Sturmian bounds for H₈⁷⁺ as a piece of the simple cubic lattice

Nuclei 1–8, each of charge 1, are fixed at (0,0,1), (0,1,1), (0,2,1), (1,0,1), (1,1,0), (1,1,1), (1,2,1) and (2,1,1), in units of 1.2. An electron in ℝ³, at distances r₁, …, r₈ from them, has H = −½Δ − 1/r₁ − … − 1/r₈ in atomic units. We enclose its ground energy E.

Bounds are rounded outwards (lower ones down, upper ones up), and the ratios Mv/v up for E's lower bound and down for its upper one. Gaps and percentages of −E come from the printed bounds.

The point group Cs makes the sites within {1,3} and {4,7} equivalent. The table gives the distances Rᵢⱼ, the potential of the other charges Zⱼ, and ⟨H⟩ (rounded up) in each nucleus's own 1s orbital. Distances, overlaps and matrices are shown rounded, but used unrounded.
site | to 1 | to 2 | to 3 | to 4 | to 5 | to 6 | to 7 | to 8 | Σ Zⱼ/Rᵢⱼ | 1s energy
1 | 0 | 1.2 | 2.4 | 1.2 | 2.08 | 1.70 | 2.68 | 2.68 | 3.90 | −3.96
2 | 1.2 | 0 | 1.2 | 1.70 | 1.70 | 1.2 | 1.70 | 2.4 | 4.68 | −4.51
4 | 1.2 | 1.70 | 2.68 | 0 | 1.70 | 1.2 | 2.4 | 1.70 | 4.22 | −4.21
5 | 2.08 | 1.70 | 2.08 | 1.70 | 0 | 1.2 | 1.70 | 1.70 | 4.15 | −4.22
6 | 1.70 | 1.2 | 1.70 | 1.2 | 1.2 | 0 | 1.2 | 1.2 | 5.35 | −4.90
8 | 2.68 | 2.4 | 2.68 | 1.70 | 1.70 | 1.2 | 1.70 | 0 | 3.76 | −3.91
Site 6 gives E ≤ −4.90, and merging all 8 units of charge gives E ≥ −32.

In the inner product of −½Δ + k²/2, k/rᵢ = Σₙ Pᵢₙ/n, where Pᵢₙ projects on the n² Sturmians of shell n about site i (hydrogen orbitals, all with exponent k). So H ≥ −k²/2 exactly when K = Σ ZᵢPᵢₙ/n is at most k (Birman–Schwinger). Past shell N, replacing 1/n by 1/(N+1) raises K and gives a lower bound on E, while replacing it by 0 gives an upper bound. As Σₙ Pᵢₙ = 1, either leaves a finite matrix.

For N = 1, K ≤ 4 + ½Σ ZᵢPᵢ₁, and that sum's nonzero eigenvalues are those of Mᵢⱼ = S(Rᵢⱼ)Zⱼ, with the overlap S(R) = (1+kR)e^(−kR). For a positive v, the top one lies between the least and greatest (Mv)ᵢ/vᵢ (Collatz–Wielandt). At k = 4.6, S(1.2) = 0.026, S(1.70) = 0.0036, S(2.08) = 0.00074 and the rest are under 0.0005. Here are M, with its columns summed over equivalent sites, and a v:
M | 1,3 | 2 | 4,7 | 5 | 6 | 8 | v | Mv/v
1 | 1.000 | 0.026 | 0.026 | 0.001 | 0.004 | <0.001 | 1 | 1.057
2 | 0.052 | 1 | 0.007 | 0.004 | 0.026 | <0.001 | 1 | 1.090
4 | 0.026 | 0.004 | 1.000 | 0.004 | 0.026 | 0.004 | 1 | 1.064
5 | 0.001 | 0.004 | 0.007 | 1 | 0.026 | 0.004 | 1 | 1.042
6 | 0.007 | 0.026 | 0.052 | 0.026 | 1 | 0.026 | 1 | 1.138
8 | <0.001 | <0.001 | 0.007 | 0.004 | 0.026 | 1 | 1 | 1.038
So K ≤ 4 + 1.138/2 ≤ 4.6, and E ≥ −10.58.
For the upper bound, K ≥ Σ ZᵢPᵢ₁. At k = 2.05, S(1.2) = 0.296, S(1.70) = 0.138, S(2.08) = 0.074, S(2.4) = 0.043 and S(2.68) = 0.027. Here are M, with its columns summed over equivalent sites, and a v:
M | 1,3 | 2 | 4,7 | 5 | 6 | 8 | v | Mv/v
1 | 1.043 | 0.296 | 0.322 | 0.074 | 0.138 | 0.027 | 4 | 2.250
2 | 0.591 | 1 | 0.276 | 0.138 | 0.296 | 0.043 | 6 | 2.113
4 | 0.322 | 0.138 | 1.043 | 0.138 | 0.296 | 0.138 | 5 | 2.129
5 | 0.148 | 0.138 | 0.276 | 1 | 0.296 | 0.138 | 5 | 2.085
6 | 0.276 | 0.296 | 0.591 | 0.296 | 1 | 0.296 | 7 | 2.213
8 | 0.053 | 0.043 | 0.276 | 0.138 | 0.296 | 1 | 4 | 2.153
So K reaches 2.085 ≥ 2.05, and E ≤ −2.10125.

More shells, with k tuned, give these bounds in interval arithmetic. Only functions invariant under Cs are needed, as the ground state is positive.
N | functions | tail 8/(N+1) | lower | upper | gap/(−E) | time
1 | 6 | 4 | −10.4 | −2.2 | 145% | 30 ms
2 | 26 | 8/3 | −6.48 | −3.62 | 51% | 20 ms
3 | 68 | 2 | −5.80 | −4.77 | 18% | 30 ms
4 | 140 | 8/5 | −5.70 | −5.42 | 5.0% | 40 ms
6 | 406 | 8/7 | −5.662 | −5.631 | 0.55% | 0.1 s
8 | 888 | 8/9 | −5.656 | −5.642 | 0.25% | 0.6 s
10 | 1650 | 8/11 | −5.6534 | −5.6462 | 0.13% | 2.2 s
From N = 6 to 10 the gap falls like N^−2.9. The upper bound passes site 6's −4.90 by N = 4. An uncertified Ritz calculation in 380 Gaussians gives −5.6508.

A cut only misprices the weight beyond it. Here, uncertified, are the N = 10 trial state's weights ⟨Pᵢₙ⟩ in percent, the Gaussians' ⟨1/rᵢ⟩ = −∂E/∂Zᵢ, and the same derivative of the N = 2 lower bound.
site | n=1 | 2 | 3 | 4 | 5 | 6 | n>6 | ⟨1/rᵢ⟩ | at N=2
1 | 3.8 | 15.0 | 31.2 | 31.3 | 14.1 | 2.7 | 1.9 | 0.671 | 1.10
2 | 16.5 | 33.3 | 33.7 | 13.8 | 1.6 | 0.4 | 0.7 | 0.982 | 1.36
4 | 8.0 | 24.0 | 36.6 | 23.8 | 5.5 | 0.9 | 1.2 | 0.804 | 1.19
5 | 8.9 | 27.5 | 40.4 | 20.2 | 1.3 | 0.7 | 1.0 | 0.847 | 1.15
6 | 41.3 | 41.3 | 14.7 | 1.6 | 0.6 | 0.2 | 0.3 | 1.37 | 1.75
8 | 3.7 | 15.8 | 34.1 | 31.6 | 11.1 | 1.9 | 1.8 | 0.683 | 1.06
So ⟨−½Δ⟩ ≈ −5.651 + 2×0.671 + 0.982 + 2×0.804 + 0.847 + 1.37 + 0.683 ≈ 1.2. Cutting only some sites from 8 shells to 2 drops the lower bound from −5.656 to −5.914 for {1,3} (4.6% of −E), −5.799 for {4,7} (2.5%), −5.769 for {8} (2.0%), −5.707 for {5} (0.90%), −5.694 for {2} (0.67%) and −5.664 for {6} (0.14%).

Changing the charge of {6}, at N = 8:
charge | E
0.25 | [−4.749, −4.735]
0.5 | [−5.027, −5.014]
0.75 | [−5.328, −5.315]
1 | [−5.656, −5.642]
1.25 | [−6.018, −6.000]
1.5 | [−6.419, −6.393]
E is concave in it, with slope −⟨1/r₆⟩. So the chords from 1 to 0.75 and 1.25 prove 1.2 ≤ ⟨1/r₆⟩ ≤ 1.51.